Raising a lower bound with T1 and T2 operators, a few at a time: 5 electrons in 5 orbitals of the radical [N]=O with its N–O bond stretched to 2.40 Å

The radical NO (SMILES [N]=O), with its N–O bond stretched from 1.16 to 2.40 Å. It lies along z. We keep 5 electrons in 5 localized ROHF/cc-pVDZ orbitals of the doublet, and freeze the other 10. Filled in the mean field: 1 = pz(N), 2 = py(O). Half filled: 3 = px(N). Empty: 4 = py(N), 5 = pz(O).

Let a_p and b_p remove an up and a down electron from orbital p, and E_pq = a_p†a_q + b_p†b_q. Then H = Σ h_pq E_pq + ½ Σ (pq|rs) (E_pq E_rs − δ_qr E_ps) is defined by these rounded integrals, with h_pq = h_qp and (pq|rs) = (qp|rs) = (rs|pq). Any others are set to zero. That can drop small repulsion integrals, apart from their mean field, which we add to h. With that and the rounding, this H is only a model of the active space. Energies are in millihartree.
h11 = −2217, h22 = −2026, h33 = −2202, h44 = −2214, h55 = −2063, h15 = −7, h24 = −9
(11|11) = 658, (11|22) = 239, (11|33) = 615, (11|44) = 621, (11|55) = 275, (22|22) = 796, (22|33) = 212, (22|44) = 214, (22|55) = 708, (33|33) = 714, (33|44) = 648, (33|55) = 243, (44|44) = 728, (44|55) = 244, (55|55) = 777
(13|13) = 34, (14|14) = 34, (15|15) = 35, (24|24) = 2, (25|25) = 39, (34|34) = 36, (35|35) = 2, (45|45) = 2
(11|15) = 83, (11|24) = 11, (22|15) = −81, (22|24) = −25, (33|15) = 82, (33|24) = 13, (44|15) = 84, (44|24) = 15, (55|15) = −85, (55|24) = −20
(12|14) = 2, (12|25) = −6, (13|35) = 7, (14|45) = 7, (15|24) = 6, (25|45) = −2

E₀ is the lowest energy of this finite-basis H for 5 electrons with total spin 1/2. ⟨H⟩ is linear in the moments γ_pq = ⟨E_pq⟩ and Γ(pq|rs) = ⟨E_pq E_rs⟩ − δ_qr γ_ps, the spin-free one- and two-electron reduced density matrices (RDMs). As H is real, we can take the state to be real, with γ_pq = γ_qp and Γ(pq|rs) = Γ(rs|pq) = Γ(qp|sr). Minimizing ⟨H⟩ over all values of the moments that meet a chosen set of necessary conditions is a semidefinite program, and gives a lower bound (the variational 2-RDM method, or bootstrap).

Our operators are the excitations E_pq, the triplet excitations M_pq = √6 b_p†a_q, the singlet pairs S_pq = b_q a_p + b_p a_q, the triplet pairs T_pq = √6 a_q a_p, the hole pairs S† and T†, and c_p = √2 a_p and c†. The square roots only clear fractions. Averaging a state over all directions of its spin leaves γ and Γ unchanged, so we always do so, for trial states too. Then γ and Γ determine the averages of our operators' products, through ⟨a_p†a_q⟩ = γ_pq/2, ⟨a_p†b_r†b_s a_q⟩ = [2Γ(pq|rs) + Γ(ps|rq)]/6 and ⟨a_p†a_r†a_s a_q⟩ = [Γ(pq|rs) − Γ(ps|rq)]/6, and the same with a and b exchanged.

The N-representability conditions that we impose are:
- Sum rules, two for the number of electrons and one for the total spin: Σ γ_pp = 5, Σ_r Γ(pq|rr) = 4γ_pq and Σ Γ(pq|qp) = −4.
- The square O†O has ⟨O†O⟩ ≥ 0 for every real combination O of the operators in a chosen basis, so that their moment matrix ⟨A†B⟩ is positive semidefinite. It has a block for each type of operator, and the constant 1 counts as type E. Complete blocks give the P (S, T), Q (S†, T†) and G (E, M) conditions.

For a cubic operator O, the three-body terms cancel in the anticommutator {O†, O} = O†O + OO†, which we take as its square. So ⟨{O†, O}⟩ ≥ 0 is one more condition on the same moments (Erdahl). Cubic operators in the basis get blocks of their own, with entries ⟨{A†, B}⟩. The blocks Ec and Ma hold the products E_pq c_r (spin 1/2) and M_pq a_r (spin 3/2), and if complete they give the T2 condition. Sc and Ta hold S_pq c_r (spin 1/2) and T_pq a_r (spin 3/2), and give T1. Not all are independent, as S_pq c_r + S_qr c_p + S_rp c_q = 0. As in the T2′ condition, block Ec can also take linear operators L′ and L″, through ⟨(O + L′)†(O + L′) + (O + L″)(O + L″)†⟩ ≥ 0. We still write this as ⟨{O†, O}⟩, counting L′ and L″ among O's terms and marking them, as in c1′ and c1″.

This H is small enough to diagonalize, so we do that first. To make a trial state, we take the main kets of the exact lowest state, and optimize and round their amplitudes. This trial state, which we don't normalize, gives an upper bound. In its kets, pq creates the singlet pair a_p†b_q† + a_q†b_p†, pp creates a_p†b_p†, and a lone p creates a_p†.
ψ = 200|15 24 3⟩ − 76|11 24 3⟩ + 68|15 34 2⟩ + 65|14 25 3⟩ + 62|13 24 5⟩ − 38|11 34 2⟩ + 17|15 22 3⟩ − 16|23 55 4⟩ − 11|11 22 3⟩ + 8|13 22 5⟩ − 8|34 55 2⟩ − 5|44 55 3⟩ + 3|35 44 1⟩ + 2|22 55 3⟩ + |11 44 3⟩
Its energy is U ≈ −6900.148. The orbitals hold 1.09, 1.01, 1.00, 0.99 and 0.91 electrons. By the gap we mean U minus the lower bound, and by a gain or loss a rise or fall of the lower bound. We also use E₀ to judge our progress and decide when to stop.

We start with every linear and quadratic operator in the basis. The bound is then −6905.71.

At each step we look for single operators or small groups that would rule out the current minimizer, and shortlist them, mainly by cheap estimates that use ψ. We try each candidate by solving again, and keep the one that raises the bound most per operator. Those that we show or work through are picked afterwards: the winner, and a sample that favours large gains and violations. Choices are made before rounding, and ties or very near ties are broken arbitrarily. Gains, losses and computed bounds follow from the rounded gaps, so a very small gain or loss shows as zero. Moments, matrix entries, weights and other diagnostics are each rounded from unrounded values, so they can disagree in the last digits, or show as zero when small. Numbers are computed in floating point unless they are called proved. Proved bounds are rounded outwards, and the windows between them come from the printed numbers. By the minimizer we mean the optimal moments, taken near their analytic centre if they aren't unique.

The dual solution is a certificate: it writes ⟨H⟩ as the bound plus nonnegative terms, such as weighted squares. A term's slack is its value in ψ, so the slacks add up to the gap and show where the bound, or ψ, falls short. In a tight certificate, an operator's square can therefore have a large weight only if the operator nearly annihilates ψ. A certificate's split into squares isn't unique, so squares that we quote in different places can come from different splits. If a square averages to −v at the minimizer, forcing it up to zero should raise the bound by about kv²/2, where k is its stiffness. A new operator often gains more than that, since it allows other squares too. One extra solve gives the stiffness of every square: 1/k = gᵀ(∇²Φ)⁻¹g, where g is the gradient of that average with respect to the independent moments, and Φ = −μ Σ log det is the interior-point solver's barrier, summed over the blocks and scalar inequalities, at the central path's point with μ = gap/200.

Step 1. The gap is 5.56. We try 22 candidates, and show 7.
Slack in each block or other part of the certificate, leaving out any that rounds to zero: E 1.5, M 3.5, S 0.4, S† 0.2.
Terms with most slack, taking at most one from each block: the square of M51 − 0.78 M11 − 0.31 M22 − 0.31 M24 + … with weight 1.9 has 2.0; the square of E22 + 0.84 E55 − 0.22 E15 − 1.91 + … with weight 409 has 0.6.
(a) The minimizer has Γ(11|55) = 0.884 (0.898 in ψ) and Γ(13|31) = −0.999 (−0.993 in ψ; coefficient 34 in ⟨H⟩, counting every term with this moment). For A = E31c5,
⟨{A†, A}⟩ = 2γ33 + Γ(11|55) + 2Γ(13|31) − Γ(33|55) = −0.012
So O = A has ⟨{O†, O}⟩ = −0.012, against 0.0045 in ψ.
Adding E31c5 would give the enlarged matrix the lowest eigenvalue −0.012, whose eigenvector's square has stiffness 510, which suggests a gain of 0.04. It gains 0.04.
(b) The minimizer has Γ(15|24) = −0.34 (−0.06 in ψ; coefficient 12 in ⟨H⟩) and γ15 = −0.35 (−0.28 in ψ; coefficient −14 in ⟨H⟩). For A = S22c1, B = S22c5 and C = S45c2,
⟨{A†, A}⟩ = 8 − 4γ11 − 8γ22 + 4Γ(11|22) + 4Γ(22|22) = 0.04
⟨{A†, B}⟩ = −4γ15 + 4Γ(15|22) = 0.12, ⟨{B†, B}⟩ = 8 − 8γ22 − 4γ55 + 4Γ(22|22) + 4Γ(22|55) = 0.07
⟨{A†, C}⟩ = −2Γ(14|25) − 2Γ(15|24) = 0.70, ⟨{B†, C}⟩ = 2γ24 − 2Γ(22|24) − 2Γ(24|55) − 2Γ(25|54) = −0.14, ⟨{C†, C}⟩ = 4 − 2γ22 − 2γ44 − 2γ55 + Γ(22|44) + Γ(22|55) + 2Γ(44|55) + 2Γ(45|54) = 2.37
So O = A − 0.5B − 0.3C has ⟨{O†, O}⟩ = −0.31, against 0.13 in ψ.
Adding S22c1, S22c5 and S45c2 would give eigenvalue −0.23 and stiffness 27, so we expect 0.71. They gain 0.72, though none of them helps alone.
(c) The minimizer has Γ(15|51) = 0.75 (0.36 in ψ; coefficient 35 in ⟨H⟩). For A = T12a5,
⟨{A†, A}⟩ = 6 − 3γ11 − 3γ22 − 3γ55 + Γ(11|22) + Γ(11|55) − Γ(12|21) − Γ(15|51) + Γ(22|55) − Γ(25|52) = −0.22
So O = A has ⟨{O†, O}⟩ = −0.22, against 0.26 in ψ.
Adding T12a5 would give eigenvalue −0.22 and stiffness 61, so we expect 1.5. It gains 0.48.
Gains from other candidates: M11a5, M22a5 and M33a5 → 0.80; M11a5, M22a5 and M44a5 → 0.98; M21a5 → 0.48; T14a5 → 0.05.
We keep T12a5, which takes three electrons from pz(N), py(O) and pz(O).

Step 2. The gap is 5.08. We try 23 candidates, and show 11.
(a) The minimizer has Γ(15|51) = 0.76 (0.36 in ψ; coefficient 35 in ⟨H⟩). For A = M51a5, B = M41a4 and C = M31a3,
⟨{A†, A}⟩ = 3γ55 − Γ(11|55) − 2Γ(15|51) − 3Γ(55|55) = 0.24
⟨{A†, B}⟩ = −Γ(44|55) − 2Γ(45|54) = −1.43, ⟨{B†, B}⟩ = 3γ44 − Γ(11|44) − 2Γ(14|41) − 3Γ(44|44) = 3.83
⟨{A†, C}⟩ = −Γ(33|55) − 2Γ(35|53) = −1.12, ⟨{B†, C}⟩ = −Γ(33|44) − 2Γ(34|43) = 0.99, ⟨{C†, C}⟩ = 3γ33 − Γ(11|33) − 2Γ(13|31) − 3Γ(33|33) = 3.90
So O = A + 0.3B + 0.2C has ⟨{O†, O}⟩ = −0.45, against 0.27 in ψ.
Adding M31a3, M41a4 and M51a5 would give eigenvalue −0.40 and stiffness 5.6, so we expect 0.45. They gain 0.25, though none of them helps alone.
(b) The minimizer has Γ(15|51) = 0.765 (0.36 in ψ; coefficient 35 in ⟨H⟩), Γ(12|21) = −0.004 (0.18 in ψ; coefficient 0 in ⟨H⟩), γ11 = 1.103, γ22 = 1.013, γ55 = 0.897, Γ(11|22) = 1.114, Γ(11|55) = 0.883, Γ(22|55) = 0.913 and Γ(25|52) = −0.892. For O = S12c5 + 0.8 S15c2,
⟨{O†, O}⟩ = [4 − 2γ11 − 2γ22 − 2γ55 + 2Γ(11|22) + Γ(11|55) + 2Γ(12|21) + Γ(22|55)] + 0.64[4 − 2γ11 − 2γ22 − 2γ55 + Γ(11|22) + 2Γ(11|55) + 2Γ(15|51) + Γ(22|55)] + 1.6[γ11 + γ22 + γ55 + Γ(25|52) − 2 − Γ(11|22) − Γ(11|55) − Γ(12|21) − Γ(15|51)] = 1.990 + 2.110 − 4.219 = −0.119, against 0.075 in ψ.
Adding S12c5 and S15c2 would give eigenvalue −0.073 and stiffness 220, so we expect 0.59. They gain 0.68, though neither helps alone.
(c) For O = S25c1 − 0.3 S12c5,
⟨{O†, O}⟩ = [4 − 2γ11 − 2γ22 − 2γ55 + Γ(11|22) + Γ(11|55) + 2Γ(22|55) + 2Γ(25|52)] + 0.09[4 − 2γ11 − 2γ22 − 2γ55 + 2Γ(11|22) + Γ(11|55) + 2Γ(12|21) + Γ(22|55)] − 0.6[γ11 + γ22 + γ55 + Γ(15|51) − 2 − Γ(11|22) − Γ(12|21) − Γ(22|55) − Γ(25|52)] = 0.01 + 0.18 − 0.39 = −0.20, against 0.18 in ψ.
Adding S12c5 and S25c1 would give eigenvalue −0.18 and stiffness 32, so we expect 0.52. They gain 0.68, though neither helps alone.
Gains from other candidates: E21c5, E25c1 and E41c1 → 0.92; E31c5 → 0.06; M11a4 and M54a5 → 0.09; M41a5 → 0.06; S12c5, S25c1 and S55c4 → 0.92; S13c5 → 0.06; S25c1 and S55c2 → 0.58; T14a5 → 0.06.
We keep S12c5 and S15c2. The new certificate has S15c2 in the square of S12c5 + 0.9 S15c2, with weight 12, and its cross terms with S15c2 supply 22 of the coefficient 39 of Γ(25|52) in ⟨H⟩.

Step 3. The gap is 4.40. We try 27 candidates, and show 9.
The minimizer has Γ(12|54) = 0.19 (0.00 in ψ; coefficient 0 in ⟨H⟩) and γ22 = 1.018 (1.006 in ψ). For A = S22c4 and B = S12c5,
⟨{A†, A}⟩ = 8 − 8γ22 − 4γ44 + 4Γ(22|22) + 4Γ(22|44) = 0.001
⟨{A†, B}⟩ = 2Γ(12|54) = 0.37, ⟨{B†, B}⟩ = 4 − 2γ11 − 2γ22 − 2γ55 + 2Γ(11|22) + Γ(11|55) + 2Γ(12|21) + Γ(22|55) = 2.40
So O = A − 0.2B has ⟨{O†, O}⟩ = −0.051, against 0.094 in ψ.
Adding S22c4 would give eigenvalue −0.066 and stiffness 18, so we expect 0.04. It gains 0.07.
Other candidates:
add | lowest eigenvector of the enlarged matrix | eigenvalue −v | eigenvector's square in ψ | k | kv²/2 | gain
E31c5 | E31c5 | −0.014 | 0.0045 | 490 | 0.05 | 0.06
M14a5, M21a5 | 0.9 M21a5 − 0.4 M14a5 | −0.077 | 0.32 | 15 | 0.04 | 0.10
S12c4, S44c5 | 0.9 S44c5 − 0.3 S12c4 | −0.26 | 0.21 | 10 | 0.34 | 0.28
S24c1, S44c5 | S44c5 + 0.3 S24c1 | −0.24 | 0.22 | 8.3 | 0.24 | 0.26
S44c2 | 0.8 S44c2 + 0.5 S12c5 + 0.4 S15c2 | −0.0044 | 0.0032 | 300 | <0.01 | 0.00
S55c2 | 0.7 S12c5 + 0.7 S15c2 − 0.2 S55c2 | −0.0066 | 0.014 | 790 | 0.02 | 0.04
S55c4 | 0.7 S12c5 − 0.5 S55c4 + 0.5 S15c2 | −0.042 | 0.18 | 63 | 0.06 | 0.24
T14a5 | T14a5 + 0.2 T12a5 | −0.093 | 0.26 | 2.5 | 0.01 | 0.02
We keep S55c4, which takes three electrons from py(N) and pz(O). The new certificate has S55c4 in the square of S12c5 + 0.87 S15c2 − 0.17 S55c4, with weight 11.

Step 4. The gap is 4.16. We try 23 candidates, and show 9.
Slack by part: E 1.53, M 0.60, S 0.31, S† 0.17, Sc 0.33, Ta 1.22.
Terms with most slack: the square of T12a5 with weight 4.7 has 1.2; the square of E22 + 0.87 E55 − 0.24 E15 − 1.91 + … with weight 416 has 0.7; the square of M15 + 0.84 M51 − 0.76 M24 − 0.69 M42 + … with weight 0.37 has 0.6.
(a) The minimizer has Γ(15|24) = −0.30 (−0.06 in ψ; coefficient 12 in ⟨H⟩) and Γ(12|45) = −0.21 (0.00 in ψ; coefficient 0 in ⟨H⟩). For A = S11c4, B = S55c4, C = S15c4 and D = S12c5,
⟨{A†, A}⟩ = 8 − 8γ11 − 4γ44 + 4Γ(11|11) + 4Γ(11|44) = 0.43
⟨{A†, B}⟩ = 4Γ(15|15) = −0.11, ⟨{B†, B}⟩ = 8 − 4γ44 − 8γ55 + 4Γ(44|55) + 4Γ(55|55) = 0.40
⟨{A†, C}⟩ = −4γ15 + 4Γ(11|15) + 2Γ(15|44) = −0.94, ⟨{B†, C}⟩ = −4γ15 + 2Γ(15|44) + 4Γ(15|55) = 0.78, ⟨{C†, C}⟩ = 4 − 2γ11 − 2γ44 − 2γ55 + Γ(11|44) + 2Γ(11|55) + 2Γ(15|51) + Γ(44|55) = 2.94
⟨{A†, D}⟩ = 2Γ(12|45) = −0.42, ⟨{B†, D}⟩ = −2Γ(14|25) − 2Γ(15|24) = 0.60, ⟨{C†, D}⟩ = γ24 − Γ(11|24) − Γ(12|41) + Γ(25|54) = 0.12, ⟨{D†, D}⟩ = 4 − 2γ11 − 2γ22 − 2γ55 + 2Γ(11|22) + Γ(11|55) + 2Γ(12|21) + Γ(22|55) = 2.41
So O = A − B + 0.5C + 0.4D has ⟨{O†, O}⟩ = −0.32, against 0.38 in ψ.
Adding S11c4 and S15c4 would give eigenvalue −0.13 and stiffness 80, so we expect 0.68. They gain 0.77, and separately they gain 0.08 and 0.00.
(b) The minimizer has Γ(15|51) = 0.57 (0.36 in ψ; coefficient 35 in ⟨H⟩) and Γ(12|14) = −0.05 (0.00 in ψ; coefficient 4 in ⟨H⟩). For A = M21a5 and B = M14a5,
⟨{A†, A}⟩ = 3γ22 − 2Γ(11|22) + Γ(11|55) − Γ(12|21) − Γ(15|51) − 2Γ(22|55) − Γ(25|52) = 0.00
⟨{A†, B}⟩ = −3Γ(12|14) = 0.14, ⟨{B†, B}⟩ = 3γ11 − 2Γ(11|44) − 2Γ(11|55) − Γ(14|41) − Γ(15|51) + Γ(44|55) − Γ(45|54) = 0.20
So O = A − 0.5B has ⟨{O†, O}⟩ = −0.090, against 0.40 in ψ.
Adding M14a5 and M21a5 would give eigenvalue −0.073 and stiffness 13, so we expect 0.03. They gain 0.09, though neither helps alone.
(c) The minimizer has Γ(13|31) = −1.000 (−0.993 in ψ; coefficient 34 in ⟨H⟩). For A = E31c5,
⟨{A†, A}⟩ = 2γ33 + Γ(11|55) + 2Γ(13|31) − Γ(33|55) = −0.012
So O = A has ⟨{O†, O}⟩ = −0.012, against 0.0045 in ψ.
Adding E31c5 would give eigenvalue −0.012 and stiffness 500, so we expect 0.04. It gains 0.06.
Gains from other candidates: M41a5 → 0.01; S11c2 → 0.11; S11c4, S15c4 and S44c2 → 0.90; S22c1, S22c5 and S45c2 → 0.90; S22c4 → 0.12; T14a5 → 0.01.
We keep S11c4 and S15c4.

Step 5. The gap is 3.39. We try 24 candidates, and show 10.
(a) The minimizer has Γ(13|31) = −0.998 (−0.993 in ψ; coefficient 34 in ⟨H⟩). For A = E31c5,
⟨{A†, A}⟩ = 2γ33 + Γ(11|55) + 2Γ(13|31) − Γ(33|55) = −0.008
So O = A has ⟨{O†, O}⟩ = −0.0080, against 0.0045 in ψ.
Adding E31c5 would give eigenvalue −0.0084 and stiffness 480, so we expect 0.02. It gains 0.03.
(b) The minimizer has Γ(11|24) = 0.19 (0.09 in ψ; coefficient 22 in ⟨H⟩). For A = S11c2, B = S11c4 and C = S12c5,
⟨{A†, A}⟩ = 8 − 8γ11 − 4γ22 + 4Γ(11|11) + 4Γ(11|22) = 0.39
⟨{A†, B}⟩ = −4γ24 + 4Γ(11|24) = 0.346, ⟨{B†, B}⟩ = 8 − 8γ11 − 4γ44 + 4Γ(11|11) + 4Γ(11|44) = 0.42
⟨{A†, C}⟩ = 2γ15 − 2Γ(11|15) + 2Γ(12|25) = 0.75, ⟨{B†, C}⟩ = 2Γ(12|45) = 0.07, ⟨{C†, C}⟩ = 4 − 2γ11 − 2γ22 − 2γ55 + 2Γ(11|22) + Γ(11|55) + 2Γ(12|21) + Γ(22|55) = 2.39
So O = A − 0.7B − 0.3C has ⟨{O†, O}⟩ = −0.094, against 0.26 in ψ.
Adding S11c2 would give eigenvalue −0.10 and stiffness 16, so we expect 0.08. It gains 0.26.
(c) The minimizer has Γ(23|32) = −0.16 (0.35 in ψ; coefficient 0 in ⟨H⟩) and Γ(24|42) = 0.68 (0.35 in ψ; coefficient 2 in ⟨H⟩). For A = S34c2 and B = S23c4,
⟨{A†, A}⟩ = 4 − 2γ22 − 2γ33 − 2γ44 + Γ(22|33) + Γ(22|44) + 2Γ(33|44) + 2Γ(34|43) = 0.00
⟨{A†, B}⟩ = −2 + γ22 + γ33 + γ44 − Γ(22|33) − Γ(23|32) + Γ(24|42) − Γ(33|44) − Γ(34|43) = 0.83, ⟨{B†, B}⟩ = 4 − 2γ22 − 2γ33 − 2γ44 + 2Γ(22|33) + Γ(22|44) + 2Γ(23|32) + Γ(33|44) = 1.67
So O = A − 0.4B has ⟨{O†, O}⟩ = −0.40, against 0.44 in ψ.
Adding S23c4 and S34c2 would give eigenvalue −0.34 and stiffness 0.41, so we expect 0.02. They gain 0.10, and separately they gain 0.00 and 0.02.
Gains from other candidates: M12a4 → 0.00; M14a5 and M21a5 → 0.10; S14c5 → 0.04; S22c4 → 0.14; S44c2 → 0.13; S45c1 → 0.04; T12a4 → 0.00.
We keep S11c2, which takes three electrons from pz(N) and py(O).

Step 6. The gap is 3.13. We try 24 candidates, and show 9.
(a) The minimizer has Γ(12|14) = −0.06 (0.00 in ψ; coefficient 4 in ⟨H⟩). For A = S44c2 and B = S11c4,
⟨{A†, A}⟩ = 8 − 4γ22 − 8γ44 + 4Γ(22|44) + 4Γ(44|44) = −0.01
⟨{A†, B}⟩ = −4Γ(12|14) = 0.23, ⟨{B†, B}⟩ = 8 − 8γ11 − 4γ44 + 4Γ(11|11) + 4Γ(11|44) = 0.43
So O = A − 0.4B has ⟨{O†, O}⟩ = −0.13, against 0.065 in ψ.
Adding S44c2 would give eigenvalue −0.17 and stiffness 10, so we expect 0.14. It gains 0.21.
(b) The minimizer has Γ(15|51) = 0.55 (0.36 in ψ; coefficient 35 in ⟨H⟩) and Γ(23|32) = −0.15 (0.35 in ψ; coefficient 0 in ⟨H⟩). For A = M11a5, B = M22a5 and C = M33a5,
⟨{A†, A}⟩ = 3γ11 − 3Γ(11|11) − Γ(11|55) − 2Γ(15|51) = 0.70
⟨{A†, B}⟩ = −Γ(11|22) − 2Γ(12|21) = −1.57, ⟨{B†, B}⟩ = 3γ22 − 3Γ(22|22) − Γ(22|55) − 2Γ(25|52) = 3.82
⟨{A†, C}⟩ = −Γ(11|33) − 2Γ(13|31) = 0.91, ⟨{B†, C}⟩ = −Γ(22|33) − 2Γ(23|32) = −0.71, ⟨{C†, C}⟩ = 3γ33 − 3Γ(33|33) − Γ(33|55) − 2Γ(35|53) = 1.80
So O = A + 0.3B − 0.3C has ⟨{O†, O}⟩ = −0.15, against 0.47 in ψ.
Adding M11a5, M22a5 and M33a5 would give eigenvalue −0.14 and stiffness 3.6, so we expect 0.04. They gain 0.05, though none of them helps alone.
(c) The minimizer has Γ(15|51) = 0.55 (0.36 in ψ; coefficient 35 in ⟨H⟩) and Γ(12|14) = −0.06 (0.00 in ψ; coefficient 4 in ⟨H⟩). For A = M21a5 and B = M14a5,
⟨{A†, A}⟩ = 3γ22 − 2Γ(11|22) + Γ(11|55) − Γ(12|21) − Γ(15|51) − 2Γ(22|55) − Γ(25|52) = 0.00
⟨{A†, B}⟩ = −3Γ(12|14) = 0.17, ⟨{B†, B}⟩ = 3γ11 − 2Γ(11|44) − 2Γ(11|55) − Γ(14|41) − Γ(15|51) + Γ(44|55) − Γ(45|54) = 0.32
So O = A − 0.4B has ⟨{O†, O}⟩ = −0.085, against 0.35 in ψ.
Adding M14a5 and M21a5 would give eigenvalue −0.072 and stiffness 14, so we expect 0.04. They gain 0.07, though neither helps alone.
Gains from other candidates: E31c5 → 0.04; E32c4 and E34c2 → 0.08; M12a4 → 0.00; S22c4 → 0.12; S55c2 → 0.13; T14a5 → 0.00.
We keep S44c2, which takes three electrons from py(O) and py(N).

Step 7. The gap is 2.921. We try 23 candidates, and show 9.
Terms with most slack: the square of T12a5 with weight 4.9 has 1.3; the square of E22 + 0.9 E55 − 0.26 E15 − 1.92 + … with weight 452 has 0.6; the square of S12c5 + 0.8 S15c2 − 0.71 S55c4 + 0.61 S11c4 + … with weight 9.2 has 0.45.
(a) The minimizer has Γ(23|32) = −0.16 (0.35 in ψ; coefficient 0 in ⟨H⟩) and Γ(24|42) = 0.70 (0.35 in ψ; coefficient 2 in ⟨H⟩). For A = E34c2 and B = E32c4,
⟨{A†, A}⟩ = 2γ33 − Γ(22|33) + Γ(22|44) + 2Γ(34|43) = 0.00
⟨{A†, B}⟩ = −γ33 − Γ(23|32) + Γ(24|42) − Γ(34|43) = 0.84, ⟨{B†, B}⟩ = 2γ33 + Γ(22|44) + 2Γ(23|32) − Γ(33|44) = 1.69
So O = A − 0.4B has ⟨{O†, O}⟩ = −0.40, against 0.44 in ψ.
Adding E32c4 and E34c2 would give eigenvalue −0.35 and stiffness 0.29, so we expect 0.018. They gain 0.061, and separately they gain 0.000 and 0.002.
(b) The minimizer has Γ(15|51) = 0.54 (0.36 in ψ; coefficient 35 in ⟨H⟩) and Γ(23|32) = −0.16 (0.35 in ψ; coefficient 0 in ⟨H⟩). For A = M11a5, B = M22a5 and C = M33a5,
⟨{A†, A}⟩ = 3γ11 − 3Γ(11|11) − Γ(11|55) − 2Γ(15|51) = 0.71
⟨{A†, B}⟩ = −Γ(11|22) − 2Γ(12|21) = −1.59, ⟨{B†, B}⟩ = 3γ22 − 3Γ(22|22) − Γ(22|55) − 2Γ(25|52) = 3.82
⟨{A†, C}⟩ = −Γ(11|33) − 2Γ(13|31) = 0.91, ⟨{B†, C}⟩ = −Γ(22|33) − 2Γ(23|32) = −0.70, ⟨{C†, C}⟩ = 3γ33 − 3Γ(33|33) − Γ(33|55) − 2Γ(35|53) = 1.77
So O = A + 0.3B − 0.3C has ⟨{O†, O}⟩ = −0.16, against 0.47 in ψ.
Adding M11a5, M22a5 and M33a5 would give eigenvalue −0.14 and stiffness 3.2, so we expect 0.031. They gain 0.048, though none of them helps alone.
Gains from other candidates: M12a4 → 0.002; S12c4, S44c1 and S44c5 → 0.190; S22c1, S22c5 and S45c2 → 0.552; S23c4 and S34c2 → 0.050; S55c2 → 0.210; T12a4 → 0.003; T14a5 → 0.017.
We keep S55c2, which takes three electrons from py(O) and pz(O).

Step 8. The gap is 2.711. We try 23 candidates, and show 8.
add | eigenvector | −v | in ψ | k | kv²/2 | gain
E31c5 | E31c5 | −0.0088 | 0.0045 | 560 | 0.022 | 0.039
E32c4, E34c2 | 0.9 E34c2 − 0.4 E32c4 | −0.36 | 0.42 | 0.25 | 0.016 | 0.034
S13c5 | S13c5 | −0.010 | 0.0045 | 650 | 0.033 | 0.044
S22c1, S22c5 | 0.8 S22c1 − 0.7 S22c5 | −0.062 | 0.039 | 32 | 0.062 | 0.060
S22c1, S22c5, S45c2 | 0.8 S22c1 − 0.6 S22c5 − 0.2 S45c2 | −0.14 | 0.037 | 47 | 0.46 | 0.421
S23c4, S34c2 | 0.9 S34c2 − 0.4 S23c4 | −0.36 | 0.42 | 0.25 | 0.016 | 0.040
S45c1 | 0.6 S15c4 + 0.6 S45c1 + 0.3 S12c5 + 0.3 S11c4 + … | −0.019 | 0.015 | 76 | 0.014 | 0.057
T12a4 | T12a4 | −0.043 | 0.36 | 0.66 | 0.001 | 0.001
We keep S22c1, S22c5 and S45c2.

Step 9. The gap is 2.290. We try 28 candidates.
Slack by part: E 0.20, M 0.01, S 0.22, S† 0.14, Sc 0.45, Ta 1.27.
As a check, we then solve for each operator not yet in block Sc, with these gains: S11c3 → 0.000; S11c5 → 0.030; S12c3 → 0.000; S12c4 → 0.085; S13c2 → 0.000; S13c4 → 0.000; S13c5 → 0.071; S14c2 → 0.037; S14c3 → 0.000; S14c5 → 0.036; S15c3 → 0.000; S22c3 → 0.000; S22c4 → 0.022; S23c1 → 0.000; S23c4 → 0.000; S23c5 → 0.000; S24c1 → 0.106; S24c3 → 0.000; S24c5 → 0.000; S25c1 → 0.000; S25c3 → 0.000; S25c4 → 0.000; S33c1 → 0.001; S33c2 → 0.038; S33c4 → 0.008; S33c5 → 0.000; S34c1 → 0.000; S34c2 → 0.018; S34c5 → 0.000; S35c1 → 0.000; S35c2 → 0.000; S35c4 → 0.000; S44c1 → 0.021; S44c3 → 0.000; S44c5 → 0.101; S45c1 → 0.036; S45c3 → 0.000; S55c1 → 0.050; S55c3 → 0.000.
The best of these is also the best of our candidates. We keep S24c1, which takes three electrons from pz(N), py(O) and py(N). To see why S22c1 and S24c1 go together, note that S22c1|15 22 3⟩ = S24c1|15 24 3⟩. These kets have amplitudes 17 and 200 in ψ, so they cancel in S22c1 − 0.085 S24c1. Its square averages to 0.012 in ψ, against 0.033 for S22c1 alone. The new certificate has S24c1 in the square of S22c1 − 0.85 S22c5 − 0.19 S45c2 − 0.09 S24c1, with weight 3.2.

In tables, O combines the new operators, and perhaps some already in the basis, so that its square has a negative average at the minimizer.

Step 10, showing only what we keep:
step | gap | add | O | ⟨{O†, O}⟩ | in ψ | gain
10 | 2.184 | E31c5 | E31c5 | −0.018 | 0.0045 | 0.076

Step 11. The gap is 2.108. We try 61 candidates, and show 6.
Gains from some candidates: M11a4, M33a4 and M54a5 → 0.035; M31a3, M41a4 and M51a5 → 0.041; S23c4 and S34c2 → 0.039; S44c5 → 0.061; S55c1 → 0.053; T14a5 → 0.007.
A larger group can help where its members can't. So when progress is slow, we may also add many of a block's operators at once, and repeatedly drop those that the certificate needs least. Of the groups along the way that are small enough for one step (never over 14) and keep over 15% of the gain that the pruning starts with, we take the one that gains most per operator. Blocks that are hardly violated or lack fewer than four operators are left out. A dash means that the operators added gain too little to be worth pruning, or that pruning left no such group. In block Ec the pruning starts from only 64 of the missing operators.
block | lowest eigenvalue if complete | missing operators | gain from all | group left by pruning | its gain | per operator
Ec | −0.34 | 134 | 1.815 | – | – | –
Ma | −0.47 | 50 | 0.381 | M11a3, M22a3, M43a4, M53a5 | 0.269 | 0.067
Sc | −0.20 | 38 | 0.701 | S14c2, S14c5, S44c5 | 0.188 | 0.063
Ta | −0.12 | 9 | 0.007 | – | – | –
We keep M11a3, M22a3, M43a4 and M53a5.

Steps 12 to 21, showing only what we keep:
step | gap | add | O | ⟨{O†, O}⟩ | in ψ | gain
12 | 1.839 | E35c1 | E31c5 − 0.2 E35c1 | −0.052 | 0.058 | 0.129
13 | 1.710 | S14c5 | S14c5 + 0.1 S15c4 | −0.051 | 0.016 | 0.167
14 | 1.543 | S24c5 | S22c1 + 0.9 S24c5 + 0.6 S45c2 − 0.3 S24c1 | −0.17 | 0.27 | 0.273
15 | 1.270 | E31c1 | E31c5 − 0.7 E31c1 − 0.3 E35c1 | −0.042 | 0.058 | 0.162
16 | 1.108 | S44c5 | S44c5 + 0.1 S24c1 − 0.1 S45c2 | −0.032 | 0.010 | 0.151
17 | 0.957 | S55c1 | S22c5 − 0.9 S55c1 − 0.5 S22c1 + 0.1 S45c2 | −0.042 | 0.014 | 0.049
18 | 0.908 | E35c5 | E31c5 − 0.8 E31c1 + 0.8 E35c5 − 0.4 E35c1 | −0.038 | 0.014 | 0.047
19 | 0.861 | S33c5 | S33c5 | −0.0094 | 0 | 0.035
20 | 0.826 | S12c4 | S44c5 + 0.6 S24c1 + 0.5 S12c4 + 0.2 S24c5 | −0.012 | 0.024 | 0.032
21 | 0.794 | S11c5 | S33c5 + 0.5 S11c5 + 0.3 S55c1 | −0.0081 | 0 | 0.019

Step 22. The gap is 0.775. We try 24 candidates, and show 5.
Slack by part: E 0.06, S 0.04, S† 0.16, Ec 0.03, Ma 0.33, Sc 0.16.
Gains from some candidates: E34c2 → 0.001; S22c3 and S34c2 → 0.003; S22c4 → 0.002; S24c3, S34c2 and S44c3 → 0.008; S44c1 → 0.004.
We again add many operators at once and prune them. In block Ec the pruning starts from only 64 of the missing operators.
block | lowest eigenvalue if complete | missing operators | gain from all | group left by pruning | its gain | per operator
Ec | −0.076 | 131 | 0.483 | E15c1, E25c2, E31c3, E33c1, E35c3, E45c4, E55c5, c5″ | 0.144 | 0.018
Ma | −0.016 | 46 | 0.009 | – | – | –
Sc | −0.058 | 31 | 0.028 | S13c5, S35c1 | 0.008 | 0.0040
We keep E15c1, E25c2, E31c3, E33c1, E35c3, E45c4, E55c5 and c5″.

Steps 23 and 24, showing only what we keep:
step | gap | add | O | ⟨{O†, O}⟩ | in ψ | gain
23 | 0.631 | c1″ | (no short one found with round coefficients and a sizeable violation) | – | – | 0.059
24 | 0.572 | E21c2, E51c5 | (no short one found with round coefficients and a sizeable violation) | – | – | 0.047

Step 25. The gap is 0.525. We try 45 candidates, and show 6.
Terms with most slack: the square of S25† − 0.3 S12† − 0.29 S14† − 0.03 S45† with weight 35 has 0.10; the square of c1″ − 0.77 c5″ − 0.5 E33c1 − 0.38 E31c3 + … with weight 6.2 has 0.08; the square of S44c5 − 0.99 S22c5 − 0.29 S45c2 + 0.28 S33c5 + … with weight 4.9 has 0.07.
Gains from some candidates: E15c5 → 0.012; E32c2 and E34c2 → 0.007; E42c1 → 0.005; S22c3, S34c2 and S44c3 → 0.006; S33c2 and S33c4 → 0.002; S34c2 and S44c3 → 0.006.
We again add many operators at once and prune them. In block Ec the pruning starts from only 64 of the missing operators.
block | lowest eigenvalue if complete | missing operators | gain from all | group left by pruning | its gain | per operator
Ec | −0.027 | 120 | 0.233 | E15c5, E41c4, E44c1, E44c5 | 0.059 | 0.015
Sc | −0.038 | 31 | 0.039 | S11c3, S13c5, S35c1, S44c1, S55c3 | 0.018 | 0.0036
We keep E15c5, E41c4, E44c1 and E44c5.

Steps 26 to 30, showing only what we keep:
step | gap | add | O | ⟨{O†, O}⟩ | in ψ | gain
26 | 0.466 | E41c2 | (no short one found with round coefficients and a sizeable violation) | – | – | 0.011
27 | 0.455 | S23c4, S24c3 | S23c4 + 0.94 S24c3 | −0.011 | 0.011 | 0.019
28 | 0.436 | E22c5, E24c5, E33c5, E51c1, c1′ | (no short one found with round coefficients and a sizeable violation) | – | – | 0.045
29 | 0.391 | E55c1 | (no short one found with round coefficients and a sizeable violation) | – | – | 0.007
30 | 0.384 | E42c1 | (no short one found with round coefficients and a sizeable violation) | – | – | 0.009

At steps 10, 21 and 26 we also tried adding many operators at once and pruning them, but got no better small group. With 53 operators added, the bound is −6900.523 and the gap is 0.375. We stop here to keep the program small.

To judge what completing one block would gain, we can add up kv²/2 over the negative eigenvectors that it would have at the last minimizer:
block | lowest eigenvalue | Σ kv²/2 | gain
Ec | −0.013 | 0.045 | 0.083
Ma | 0.056 | 0 | 0.000
Sc | −0.023 | 0.007 | 0.013
Ta | 0.24 | 0 | 0.000
Completing every cubic block would leave a gap of 0.292.

To see which of the first 18 choices still matter, we take each out of the final basis in turn:
operators | gain when added | loss if removed now
T12a5 | 0.48 | 0.000
S12c5, S15c2 | 0.68 | 0.022
S55c4 | 0.24 | 0.009
S11c4, S15c4 | 0.77 | 0.035
S11c2 | 0.26 | 0.011
S44c2 | 0.21 | 0.003
S55c2 | 0.210 | 0.008
S22c1, S22c5, S45c2 | 0.421 | 0.065
S24c1 | 0.106 | 0.006
E31c5 | 0.076 | 0.007
M11a3, M22a3, M43a4, M53a5 | 0.269 | 0.000
E35c1 | 0.129 | 0.007
S14c5 | 0.167 | 0.009
S24c5 | 0.273 | 0.001
E31c1 | 0.162 | 0.007
S44c5 | 0.151 | 0.018
S55c1 | 0.049 | 0.003
E35c5 | 0.047 | 0.007

A cheaper search takes the candidate with the highest score per operator at each step, without trying the others. Let −v be the lowest eigenvalue that the candidate's block would have at the minimizer, and s the average in ψ of that eigenvector's square. To offset the factors √6, we divide the violations in blocks Ma and Ta by 1.5 before comparing them. From the same start, each score picks up to 13 operators, and stops sooner if it finds no candidate that fits. These are its picks, and the gap after each:
By the violation v: T12a5 → 5.08; T14a5 → 5.02; E41c5 and E45c1 → 4.46; S22c1 and S45c2 → 4.15; S22c5 → 3.49; S24c1 → 3.31; S23c4 and S34c2 → 3.21; S55c1 → 3.08; S44c5 → 2.833; S25c4 → 2.585.
By the relative violation v/(v + s): S33c1 → 5.56; S11c5 → 5.56; S33c2 → 5.56; S44c2 → 5.56; S22c4 → 5.56; S33c4 → 5.56; S55c1 → 5.56; S22c5 → 5.56; E23c3 → 5.56; E13c3 → 5.56; E43c3 → 5.56; E53c3 → 5.55; S33c5 → 5.55.
By their product v²/(v + s): T12a5 → 5.08; S13c5 and S35c1 → 4.64; M31a3, M41a4 and M51a5 → 4.16; S22c1 and S45c2 → 3.68; S22c5 → 3.04; S14c2 → 2.889; S44c1 → 2.765; S11c3 and S55c3 → 2.418.
By the estimate kv²/2, capped at gap × v/(v + s): T12a5 → 5.08; S25c1 and S55c2 → 4.50; S11c2, S11c4, S12c5 and S55c4 → 3.23; S22c1, S22c5 and S45c2 → 2.769; S44c2 → 2.414; S13c5 → 2.331; S15c4 → 2.219.
The search above left 2.184 after 13 operators.

The sum-of-squares certificate for the conditions that we chose, rounded to rational numbers and verified in exact arithmetic, proves E₀ ≥ −6900.524. These are some of its main squares:
weight | operator | slack
425 | E22 + 0.95 E55 − 0.25 E15 − 2.01 + … | 0.038
13 | c1″ − 0.72 E33c1 − 0.67 E44c1 + 0.6 c5″ + … | 0.068
7.5 | S23c4 + 0.99 S24c3 | 0.006
6.4 | S12c5 + 0.94 S15c2 + 0.16 S44c2 + 0.08 S55c4 + … | 0.002
2.8 | S14c5 − 0.53 S55c2 − 0.43 S55c4 + 0.33 S15c4 + … | 0.020
1.7 | S44c5 + 0.6 S24c1 + 0.49 S12c4 − 0.37 S22c1 + … | 0.015
Note that E55|15 24 3⟩ = |15 24 3⟩. So this ket of ψ is annihilated by E55 − 1. Its square averages to 0.10 in ψ, against 0.92 for E55 alone.
Note that S12c4|15 24 3⟩ = −0.5 S24c1|15 24 3⟩ and S12c4|14 25 3⟩ = −0.5 S24c1|15 24 3⟩. In ψ, |15 24 3⟩ and |14 25 3⟩ have amplitudes 200 and 65, so they cancel in S12c4 + 0.66 S24c1. Its square averages to 0.30 in ψ, against 2.4 for S12c4 alone.

With the trial state, we have proved −6900.524 ≤ E₀ ≤ −6900.148, a window of 0.376. Our earlier diagonalization gave E₀ ≈ −6900.215, so the lower bound is off by 0.309 and the upper by 0.067.